Moment hierarchy for the spin-1/2 XXZ model on the body-centred cubic lattice, Δ = 1.5

Spins 1/2 with Pauli matrices X, Y, Z sit on the infinite body-centred cubic lattice. Its 3D cell has one site (A), and A(1,0,0) is A shifted by (1,0,0) cells. Each cell's four bonds are equivalent, with J = 1: A–A(1,0,0), A–A(0,1,0), A–A(0,0,1), A–A(1,1,1).
H = Σ J (XᵢXⱼ + YᵢYⱼ + Δ ZᵢZⱼ) counts each bond once, with Δ = 1.5. Bound the ground-state energy per site, e.

Bounds and proved ranges are rounded outwards (lower ends down, upper ends up). Gaps and percentages come from the printed numbers.

Let t be the mean of ⟨XX + YY⟩ over the bonds and z that of ⟨ZZ⟩ over the bonds. Then e = 4t + 6z. Averaged over spin rotations about z, a bond has ⟨XX⟩ = ⟨YY⟩ = t/2. Squares give a first bound. Products are symmetrized, so that anticommuting strings cancel, and a string outside H is bounded by ±1.
Call A site 0 and A(1,0,0), A(−1,0,0), A(0,1,0), A(0,−1,0), A(0,0,1), A(0,0,−1), A(1,1,1), A(−1,−1,−1) sites 1 to 8, with T₁ = X₀X₁+X₀X₂+X₀X₃+X₀X₄+X₀X₅+X₀X₆+X₀X₇+X₀X₈+Y₀Y₁+Y₀Y₂+Y₀Y₃+Y₀Y₄+Y₀Y₅+Y₀Y₆+Y₀Y₇+Y₀Y₈ and T₂ = Z₀Z₁+Z₀Z₂+Z₀Z₃+Z₀Z₄+Z₀Z₅+Z₀Z₆+Z₀Z₇+Z₀Z₈. For V = 12 + 0.7 T₁ + T₂,
  0 ≤ V² = 144 + 16.8 T₁ + 24T₂ + 0.49 T₁² + 1.4 T₁T₂ + T₂².
On average T₁ = 8t, T₂ = 8z, T₁² ≤ 128 − 16z, T₁T₂ = −8t and T₂² ≤ 64, so 123.2 t + 184.16 z ≥ −270.72.
Multiplying by 0.03247 gives e ≥ −8.79028 + R, with the remainder R = −0.00031 t + 0.02033 z (rounded away from zero). Since t ≤ 2 and z ≥ −1, R ≥ −0.02095. So e ≥ −8.8113.

Any state bounds e from above. These repeat a unit along the given cell vectors, perhaps with commuting or disjoint gates on top, so that interval arithmetic can evaluate them on the infinite lattice.
optimized unit | repeated by | e ≤
two unentangled spins | (1,1,0) (1,0,1) (0,1,1) | −6 + 10⁻⁶
two spins with 8 commuting gates exp(−iθSᶻSᶻ), one a bond, in local axes | (1,1,0) (1,0,1) (0,1,1) | −6.3678
one 16-site cluster | (2,2,0) (2,0,2) (0,2,2) | −6.1853
one 16-site cluster joined by four 4-site gates | (2,2,0) (2,0,2) (0,2,2) | −6.2765

The matrix ⟨P†Q⟩ over any list of operators is positive semidefinite in every state. A ground state averaged over symmetries keeps its energy, so entries can be equated under translations and 48 point operations, and many vanish or coincide by spin symmetries and time reversal. Optimizing over the remaining entries, or moments, is a semidefinite program, whose dual certificate is verified in interval arithmetic. The list is centred on A, with 1 included, and reach is the sum of an operator's sites' distances from the centre, in bonds. For example, with A, A(1,0,0), A(−1,0,0), A(0,1,0) as sites 0 to 3, the matrix's real part includes
P \ Q | X₀ | X₁ | X₂ | iZ₀Y₂ | iZ₀Y₃
X₀ | 1 | (1/2)t | (1/2)t | (1/2)t | (1/2)t
X₁ | (1/2)t | 1 | ⟨X₁X₂⟩ | 0 | 0
X₂ | (1/2)t | ⟨X₁X₂⟩ | 1 | −z | 0
iZ₀Y₂ | (1/2)t | 0 | −z | 1 | ⟨Y₂Y₃⟩
iZ₀Y₃ | (1/2)t | 0 | 0 | ⟨Y₂Y₃⟩ | 1

rung | operators added (how many) | moments | e ≥ | relative gap to −6.3678 | uncertified t, z | seconds
1 | X, Y, Z to reach 1 (27); H's own bond strings to reach 1 (24) | 8 | −7.0157 | 10% | −0.64, −0.74 | <0.1
2 | X, Y, Z to reach 3 (273) | 58 | −7.0157 | 10% | −0.64, −0.74 | 0.1
3 | other Pauli strings on bonds to reach 1 (48) | 58 | −6.4598 | 1.4% | −0.26, −0.90 | 0.2
4 | products of spins two steps apart to reach 2 (486) | 334 | −6.4244 | 0.89% | −0.22, −0.92 | 1
5 | X, Y, Z to reach 4 (567); H's own bond strings to reach 3 (192); other Pauli strings on bonds to reach 3 (384) | 1011 | −6.4101 | 0.66% | −0.21, −0.93 | 11
Three-spin products live on connected triples.

Starting from rung 4's −6.4244, each group of operators is either dropped or extended by one shell, and the extensions' gains were used to choose rung 5:
operators | e ≥ if dropped | next reach (how many) | moments | e ≥ if extended
X, Y, Z | −6.4495 | 4 (567) | 384 | −6.4122
H's own bond strings | −6.4264 | 3 (192) | 637 | −6.4235
other Pauli strings on bonds | −6.4403 | 3 (384) | 685 | −6.4139
products of spins two steps apart | −6.4598 | not run | – | –
three-spin products | absent | 2 (756) | 811 | −6.4161
Dropping products of spins two steps apart costs most, 0.0354 or 63% of that rung's gap. Of the extensions that were run, that of X, Y, Z gains most, 0.0122 or 22% of that rung's gap. Adding other Pauli strings on bonds gained 0.5559 at first, but only 0.0159 of that is lost by dropping them now.

Rung 5 raises the −8.8113 worked out above to −6.4101, with a separate certificate that isn't printed. So −6.4101 ≤ e ≤ −6.3678, which is 0.3678 to 0.4101 below the unentangled state's −6. Quantum Monte Carlo on 1000 sites at temperature 1/10 gives an uncertified −6.3877 ± 0.0005, 53% of the way from the lower bound to the upper. Minimizing and maximizing a mean under rung 4 and e ≤ −6.3678 bounds it too.
symmetry-averaged mean | rung 5, uncertified | best trial state | proved range
t | −0.213 | −0.178 | −0.316 to −0.138
z | −0.926 | −0.943 | −0.970 to −0.850
XX on A–A(1,1,0) (2 steps) | 0.024 | not run | 0.005 to 0.061
XX on A–A(1,−1,0) (2 steps) | 0.015 | not run | −0.003 to 0.051
XX on A–A(2,1,0) (3 steps) | −0.011 | not run | −0.058 to 0.026
XX on A–A(2,−1,0) (3 steps) | −0.008 | not run | −0.066 to 0.042
XX on A–A(2,2,0) (4 steps) | 0.012 | not run | not run

At other values of Δ, rung 4 and a state with commuting gates, its repeating unit and angles chosen afresh for each row, give these bounds, beside the rung's uncertified means:
Δ | e ≥ | e ≤ | relative gap | t | z | XX on A–A(1,1,0)
0 | −4.2123 | −4.1400 | 1.7% | −1.05 | −0.08 | 0.49
0.5 | −4.4139 | −4.3076 | 2.5% | −1.04 | −0.12 | 0.47
1 | −4.7373 | −4.5299 | 4.6% | −0.79 | −0.39 | 0.31
2 | −8.3112 | −8.2800 | 0.38% | −0.16 | −0.96 | 0.01
2.5 | −10.2463 | −10.2256 | 0.20% | −0.13 | −0.97 | 0.01
3.5 | −14.1744 | −14.1621 | 0.087% | −0.09 | −0.99 | 0.004